Temple's bound for H₆⁵⁺ as a piece of the simple cubic lattice

Nuclei 1–6, each of charge 1, are fixed at (0,0,0), (0,1,0), (0,1,1), (0,2,1), (1,2,1) and (2,2,1), in units of 2.5. An electron in ℝ³, at distances r₁, …, r₆ from them, has H = −½Δ − 1/r₁ − … − 1/r₆ in atomic units. We enclose its ground energy E from a trial function's mean ⟨H⟩ and variance σ².

Bounds are rounded outwards (lower ones down, upper ones up), and gaps come from the printed numbers. Each basis's ⟨H⟩ and Eckart's numerator are rounded up, and ρ and Eckart's denominator down.

The point group is C₁, and no two sites are equivalent. The distances, which the sums use unrounded, are
site | to 1 | to 2 | to 3 | to 4 | to 5 | to 6 | others' charge/distance, summed | ⟨H⟩ in its 1s orbital
1 | 0 | 2.5 | 3.54 | 5.59 | 6.12 | 7.5 | 1.16 | −1.65
2 | 2.5 | 0 | 2.5 | 3.54 | 4.33 | 6.12 | 1.48 | −1.96
3 | 3.54 | 2.5 | 0 | 2.5 | 3.54 | 5.59 | 1.54 | −2.02
4 | 5.59 | 3.54 | 2.5 | 0 | 2.5 | 5 | 1.46 | −1.94
5 | 6.12 | 4.33 | 3.54 | 2.5 | 0 | 2.5 | 1.48 | −1.96
6 | 7.5 | 6.12 | 5.59 | 5 | 2.5 | 0 | 1.08 | −1.57

If ρ is at most the next level, then ⟨(H−E)(H−ρ)⟩ ≥ 0, so E ≥ ⟨H⟩ − σ²/(ρ − ⟨H⟩) once ⟨H⟩ < ρ. Birman–Schwinger with N Sturmian shells on each of the 6 sites and a bounded tail certifies these floors under the first three levels:
N | lowest | second | third | time
2 | −3.60 | −3.58 | −3.57 | 30 ms
4 | −2.40 | −2.28 | −2.18 | 80 ms
6 | −2.25 | −2.06 | −1.92 | 0.4 s
8 | −2.220 | −2.014 | −1.859 | 4.2 s
So take ρ = −2.02.

As a first trial function u, add up
2e^(−0.8r₁²);
e^(−0.1r₂²) + 6e^(−0.8r₂²);
e^(−0.1r₃²) + 10e^(−0.8r₃²);
7e^(−0.8r₄²);
e^(−0.1r₅²) + 5e^(−0.8r₅²);
e^(−0.8r₆²).
With T = −½Δ and V = T − H, normalized u has ⟨T⟩ = 0.4637, ⟨V⟩ = 2.5583, ‖Tu‖² = 0.782, 2⟨Tu,Vu⟩ = 3.335 and ⟨V²⟩ = 7.441. So ⟨H⟩ is in [−2.0946, −2.0945] and σ² = ‖Hu‖² − ⟨H⟩² ≈ 0.782 − 3.335 + 7.441 − 4.387, from unrounded integrals, is at most 0.501, which gives E ≥ −2.0946 − 0.501/0.0745 ≥ −8.82.

Now give each site Gaussians with exponents 0.02×2.5ʲ, j = 0–31 for s, 1–10 for p, 1–6 for d and 2–4 for f; the interval integrals take 17 s. Temple uses the Ritz vector, and Lehmann's bound is Temple's maximized over the basis, which grows in j or in angular momentum, whichever gives the smaller σ². The split is the percentage of σ² within 0.12 of a site, from 0.12 to 1.2, and beyond 1.2 (uncertified).
basis | size | ⟨H⟩ | σ² ≤ | split | Temple | Lehmann | its gap/(−E)
s, j≤3 | 24 | −2.113 | 0.352 | 32/51/17 | −5.90 | −5.74 | 164%
s, j≤6 | 42 | −2.168 | 0.261 | 71/19/10 | −3.94 | −3.74 | 71%
s, j≤10 | 66 | −2.170 | 0.0899 | 49/21/30 | −2.77 | −2.73 | 25%
sp, j≤10 | 246 | −2.203 | 0.0445 | 91/4/5 | −2.45 | −2.44 | 11%
sp, j≤15 | 276 | −2.2036 | 0.00787 | 55/14/31 | −2.247 | −2.245 | 1.9%
sp, j≤20 | 306 | −2.2036 | 0.00402 | 12/28/60 | −2.226 | −2.224 | 0.93%
spd, j≤20 | 486 | −2.20494 | 0.000665 | 66/10/24 | −2.2086 | −2.2084 | 0.16%
spd, j≤25 | 516 | −2.20494 | 0.000280 | 18/24/58 | −2.2065 | −2.2063 | 0.062%
spdf, j≤25 | 642 | −2.204990 | 7.55×10⁻⁵ | 64/17/19 | −2.20540 | −2.20535 | 0.016%
spdf, j≤31 | 678 | −2.204990 | 3.41×10⁻⁵ | 20/37/43 | −2.20518 | −2.20513 | 0.0063%
In the last row Temple's bound is 3.41×10⁻⁵/0.185 ≈ 0.00018 under ⟨H⟩, and beats the Sturmian floor −2.220.

Raising the top exponent from 191 to 18626 divides σ² by 5.7 and lifts Temple's bound by 0.20, while the unrounded ⟨H⟩ moves by 8×10⁻⁶. A missing cusp costs variance in proportion to (charge × ψ)² at the site. The best ψ has |ψ| = 0.060 at {1}, |ψ| = 0.25 at {2}, |ψ| = 0.38 at {3}, |ψ| = 0.28 at {4}, |ψ| = 0.19 at {5} and |ψ| = 0.025 at {6}, which, counting every site, predicts shares of 1%, 19%, 44%, 24%, 11% and <1%; within 0.12 of the sites, the row sp, j≤10 has 1%, 19%, 44%, 24%, 11% and <1%.

Leaving out some of the 678 functions moves the two unrounded bounds as follows:
left out | ⟨H⟩ rises by | Lehmann falls by
j>10 | 8.0×10⁻⁶ | 0.21
exponents up to 0.05 | 1.8×10⁻⁷ | 3.8×10⁻⁶
p | 0.0016 | 0.036
d | 0.00081 | 0.011
f | 4.5×10⁻⁵ | 0.00092
those on {1} | 0.00060 | 0.0036
those on {2} | 0.0094 | 0.019
those on {3} | 0.020 | 0.14
those on {4} | 0.010 | 0.042
those on {5} | 0.0054 | 0.0083
those on {6} | 9.7×10⁻⁵ | 0.00093

The second level's floor from N = 4, −2.28, is under E itself and can't serve as ρ. With ρ = −2.06 from N = 6, Temple's last gap would be 0.00024 in place of 0.00018. Lehmann's method with two levels under ρ = −1.86 gives E ≥ −2.20507. Its floor for the second level, with the second Ritz value, puts that level in [−1.99042, −1.99022], which is [0.21457, 0.21485] above E. By Eckart's inequality, at most (⟨H⟩ − E)/(ρ − E) ≤ 8.0×10⁻⁵/0.185 ≤ 0.00044 of the last Ritz vector's squared norm lies outside the true state. Altogether −2.20507 ≤ E ≤ −2.20499.